Proving the ground-state spin of a triangular bipyramid as the repulsion varies

The five sites have one orbital each, and the nine bonds are 1–2–3–4, 1–3, 1–4, 1–5, 2–4, 2–5 and 3–5. The Hamiltonian is H = −t Σ hᵢⱼ + U Σ nᵢ↑nᵢ↓, where hᵢⱼ = Σσ (c†ᵢσ cⱼσ + h.c.) hops along a bond. Here t = −1, so energies are in units of |t|.

E(S) is the finite model's lowest energy with four electrons and total spin S. Which spin is lowest at each point of 6 ≤ U ≤ 16?

Lower bounds are rounded down, intervals where the spin is proved are rounded inwards, and those that contain a crossing outwards. Percentages come from the printed intervals.

The one-electron levels are −1.646, −1 (twice), 0 and 3.646, so four free electrons leave an open shell, with two in the two orbitals at −1. Values on a grid prove nothing in between, but each E is a minimum of functions linear in U, and so is concave. It therefore lies above the chord through any two lower bounds, between their points, and below the straight line ⟨H(U)⟩ of any one trial state, whose slope is that state's number of doubly occupied sites. The lower bounds below come from verified Cholesky factorizations (the numbers of multiplets are 45 for S = 1 and five for S = 2; 0.06 s in all), and the lines from the lowest state at each point, rounded upwards.

U | E(1) ≥ | line above E(1) | E(2) ≥ | line above E(2) | other spins ≥
6 | −3.9130 | −4.446 + 0.0889U | −3.6458 | −3.6457 | −3.2815
10 | −3.6756 | −4.0681 + 0.0393U | −3.6458 | −3.6457 | −2.9411
11 | −3.6395 | −4.0051 + 0.0333U | −3.6458 | −3.6457 | −2.8890
16 | −3.5211 | −3.7902 + 0.0169U | −3.6458 | −3.6457 | −2.7175

The lines above E(1) from U = 6 and 10 meet at U ≈ 7.619, at a height of −3.7687. The nearest rival chord, under E(2), is at −3.6458 there and clears both ends too, so S = 1 on that whole interval. Between U = 10 and 11, the chord under E(2) minus the line −4.0681 + 0.0393U above E(1) goes from 0.0293 to −0.0100, which gives S = 1 from 10 up to 10.745. Between U = 11 and 10, the chord under E(1) minus the line −3.6457 above E(2) goes from 0.0062 to −0.0299, which gives S = 2 from 11 down to 10.829. The points were chosen one at a time, each near the middle of a long stretch that was still open. Using every interval's chords and the lines from its two ends, they decide this much:

point added | proved | share of the range left open
6 and 16 | S = 1 on (6, 9); S = 2 on (12.83, 16) | 38%
10 | S = 1 on (6, 10.74); S = 2 on (11.17, 16) | 4.3%
11 | S = 1 on (6, 10.789); S = 2 on (10.829, 16) | 0.40%

The triplet and the quintet cross somewhere in 10.789 ≤ U ≤ 10.829. At U = 11 their lines' slopes are 0.0333 and 0, so raising U favours the quintet.